Heat-bath dynamics of an Ising chain with second-neighbour coupling

Each site of an infinite chain has a spin + or −. A configuration's weight has a factor 1/3 for each pair of equal neighbours and 1/3 for each equal pair at distance 2. At rate 1 each site is redrawn given all the others. Bound the generator's gap Δ in equilibrium.

All bounds are rounded outwards (lower ones down, upper ones up). The percentage width comes from the printed bounds, as does the percentage after “at least”, which is rounded down.

Minus the generator is H = Σhᵢ, with projectors hᵢ = 1 − (conditional average over site i). In each context, with a dot for that site, the odds of +:− are
1:81 in ++·++
1:9 in ++·+− ++·−+ +−·++ −+·++
1:1 in ++·−− +−·+− +−·−+ −+·+− −+·−+ −−·++
9:1 in +−·−− −+·−− −−·+− −−·−+
81:1 in −−·−−

Path coupling gives Δ ≥ κ if a one-site difference between two copies always heals faster, by κ, than it spreads. It spreads to a neighbour at the difference of that neighbour's two flip rates. The worst contexts, one for each net rate:
context | healing rate | spreading rates at offsets −2,−1,1,2 | net
++++·++++ | 1 | 18/205, 18/205, 18/205, 18/205 | 133/205
++++·+++− | 1 | 18/205, 18/205, 18/205, 2/5 | 69/205
++++·++−+ | 1 | 18/205, 18/205, 2/5, 2/5 | 1/41
++++·−+−+ | 1 | 18/205, 2/5, 2/5, 2/5 | −59/205
+++−·−+++ | 1 | 2/5, 2/5, 2/5, 2/5 | −3/5
So it fails.

On 2 free sites (in parentheses) between fixed ones, the nonzero blocks of H are
++(++,+−,−+,−−)++ (and 1 more with this spectrum): [[810,−405,−405,0], [−5,374,0,−369], [−5,0,374,−369], [0,−41,−41,82]]/410, eigenvalues 0, 187/205, 223/205, 2
++(++,+−,−+,−−)+− (and 3 more with this spectrum): [[774,−369,−405,0], [−41,410,0,−369], [−5,0,210,−205], [0,−41,−205,246]]/410, characteristic polynomial x(x − 2)(1025x² − 2050x + 989), eigenvalues 0, 0.813, 1.19, 2
++(++,+−,−+,−−)−+ (and 9 more with this spectrum): [[18,−9,−9,0], [−1,6,0,−5], [−1,0,6,−5], [0,−5,−5,10]]/10, eigenvalues 0, 3/5, 7/5, 2

On 3 free sites, the slowest blocks of H are
++(+++,++−,+−+,+−−,−++,−+−,−−+,−−−)+− (and 3 more with this spectrum): [[1179,−369,−405,0,−405,0,0,0], [−41,779,0,−369,0,−369,0,0], [−5,0,579,−205,0,0,−369,0], [0,−41,−205,451,0,0,0,−205], [−5,0,0,0,579,−205,−369,0], [0,−41,0,0,−205,451,0,−205], [0,0,−41,0,−41,0,123,−41], [0,0,0,−205,0,−205,−369,779]]/410, eigenvalues 0, 0.581, 0.732, 1.57, 1.78, …
++(+++,++−,+−+,+−−,−++,−+−,−−+,−−−)−+ (and 5 more with this spectrum): [[1143,−369,−369,0,−405,0,0,0], [−41,615,0,−205,0,−369,0,0], [−41,0,615,−205,0,0,−369,0], [0,−205,−205,615,0,0,0,−205], [−5,0,0,0,415,−205,−205,0], [0,−41,0,0,−205,287,0,−41], [0,0,−41,0,−205,0,287,−41], [0,0,0,−205,0,−369,−369,943]]/410, characteristic polynomial x(5x − 3)(5x − 8)(x − 3)(1025x⁴ − 6970x³ + 16779x² − 16762x + 5712), eigenvalues 0, 3/5, 0.728, 1.54, 8/5, …

A short certificate, checked exactly, is M = 0.5{h₁,h₂} + 0.5{h₂,h₃} + {h₁,h₃} + ΣᵢΣ_P aᵢ(P) Pᵢ ≥ 0, where h = ΣP, with one projector P for each context:
context | a₁, a₂, a₃ | 1 − Σa
++·++ | −0.25, 1.35, −0.19 | 0.09
++·+−, −−·−+ | 0.2, 0.3, 0.41 | 0.09
++·−+ | 0.27, 0.05, 0.59 | 0.09
++·−−, −−·++ | 0.43, 0.05, 0.43 | 0.09
+−·++, −+·−− | 0.6, 0.05, 0.26 | 0.09
+−·+−, −+·−+ | 0.4, 0.08, 0.43 | 0.09
+−·−+, −+·+− | 0.35, 0.2, 0.36 | 0.09
+−·−−, −+·++ | 0.4, 0.3, 0.21 | 0.09
−−·+− | 0.25, 0.05, 0.61 | 0.09
−−·−− | −0.2, 1.35, −0.24 | 0.09
The anticommutators have total weight 1 at each distance up to 2, as in H², and farther terms commute and have products ≥ 0. So the translates of M add up to at most H² − 0.09H, and Δ ≥ 0.09.

The transfer matrix on ++, +−, −+, −− is [[1,9,0,0], [0,0,3,3], [3,3,0,0], [0,0,9,1]]/9. From (27x² + 6x + 8)(27x² − 12x − 8) = 0 its top eigenvalue is (2 + 2√7)/9, with left vector (1, 2.097, 2.097, 1) and right (1, 0.6991, 0.6991, 1). Unrounded, these give P(+++) = 0.028, P(++−) = 0.175, P(+−+) = 0.122, P(+−−) = 0.175, P(−++) = 0.175, P(−+−) = 0.122, P(−−+) = 0.175, P(−−−) = 0.028.

Upper bounds. A test function Σₓe^(ikx)uₓ gives Δ ≤ f/S, its Dirichlet form over its variance, per site. Below, [w] is 1 where the string w occurs and 0 elsewhere. For u = spin at k = π/2, f sums probability × rate × |change|² over one direction of each move that contributes: ++(−→+)++ 0.0424 × 1/82 × 4; ++(−→+)+− 0.0296 × 1/10 × 4; ++(−→+)−+ 0.0888 × 1/10 × 4; ++(−→+)−− 0.0141 × 1/2 × 4; −+(−→+)++ 0.0296 × 1/10 × 4; −+(−→+)+− 0.0207 × 1/2 × 4; −+(−→+)−+ 0.0621 × 1/2 × 4; −+(−→+)−− 0.00987 × 9/10 × 4; +−(−→+)++ 0.0888 × 1/10 × 4; +−(−→+)+− 0.0621 × 1/2 × 4; +−(−→+)−+ 0.0207 × 1/2 × 4; +−(−→+)−− 0.00329 × 9/10 × 4; −−(−→+)++ 0.0141 × 1/2 × 4; −−(−→+)+− 0.00987 × 9/10 × 4; −−(−→+)−+ 0.00329 × 9/10 × 4; −−(−→+)−− 0.000523 × 81/82 × 4. S is the Fourier sum of the covariances at all distances, and both come from unrounded values. The best few distinct bounds from each length of string, with k the best multiple of π/2 or π/3 for each u:
u | mean | covariance at distance 0, 1, … | k | S | f | Δ ≤
spin | 0 | 1.00, −0.189, −0.400 | π/2 | 2.04 | 0.581 | 0.285
[++] | 0.203 | 0.162, −0.0133, −0.0373 | π/2 | 0.2950 | 0.1454 | 0.493
[++−] | 0.175 | 0.144, −0.0306, −0.0306 | π/2 | 0.25095 | 0.13448 | 0.536
[+−+] | 0.122 | 0.107, −0.0150, 0.00575 | 2π/3 | 0.156 | 0.113 | 0.725
[+−−+] | 0.151 | 0.128, −0.0228, −0.0228, 0.00875 | π/2 | 0.2065 | 0.1134 | 0.550
Optimizing u on 3, 4, 5, 7, 9 sites (4, 8, 16, 64, 256 parameters, 0.4 s) gives Δ ≤ 0.220, 0.217, 0.216, 0.216, 0.216 at k = 9π/16.

Lower bounds. Let εₘ be the least nonzero level of m consecutive terms with the worst fixed boundary. Terms more than 2 apart commute, so their products are ≥ 0, and ‖h‖ ≤ 1. Squaring the block and adding its translates, as Knabe did, then gives Δ ≥ (mεₘ − 2²)/(m − 2), which no length below makes positive. More flexibly, a semidefinite program makes Σᵢⱼhᵢhⱼ/(m − |i − j|) − γΣhᵢ/m + Y⊗1 − 1⊗Y ≥ 0 on the block, where Y acts on the excited states of m − 1 terms, within each class of strings that they connect. Over all translates Y cancels and only distant products are missing, so H² ≥ γH and Δ ≥ γ.
m | largest matrix | εₘ ≥ | that boundary | unknowns in Y | γ | seconds
3 | 8 | 0.5814 | ++…+− | 96 | 0.127 | 0.06
4 | 16 | 0.3769 | +−…−+ | 448 | 0.179 | 0.1
5 | 32 | 0.3898 | ++…−+ | 1920 | 0.194 | 2
6 | 64 | 0.3094 | +−…+− | 7936 | 0.203 | 74
7 | 128 | 0.3173 | ++…+− | – | not run | 0.2
8 | 256 | 0.2843 | +−…−+ | – | not run | 0.8

What mattered at m = 5. Each version of that inequality is limited by a worst block state (uncertified), whose products at distance 0, 1, … add up to about the best γ, in units of its energy. With Y = 0 it has 18, 14, 36, 14, 18% of its energy on successive terms (averaged over degenerate states), whereas Y forces equal shares.
version | % of its energy in the leading contexts | products by distance | γ
Y = 0 | +−·+−: 14, −+·−+: 14, ++·−+: 10, +−·++: 10, the rest: 52 | 1.0000, −0.1841, −0.7548, 0.0032, 0.0006 | 0.0648
no products beyond distance 2 | +−·+−: 15.3, −+·−+: 15.3, ++·−−: 10.1, −−·++: 10.1, the rest: 49.2 | 1.000, −0.170, −0.658 | 0.172
full | +−·+−: 16, −+·−+: 16, ++·−−: 9, −−·++: 9, the rest: 50 | 1.000, −0.172, −0.644, 0.008, 0.002 | 0.194

So 0.203 ≤ Δ ≤ 0.216, a width of 6.0% of the upper bound. The level ε₈ exceeds Δ by at least 31%.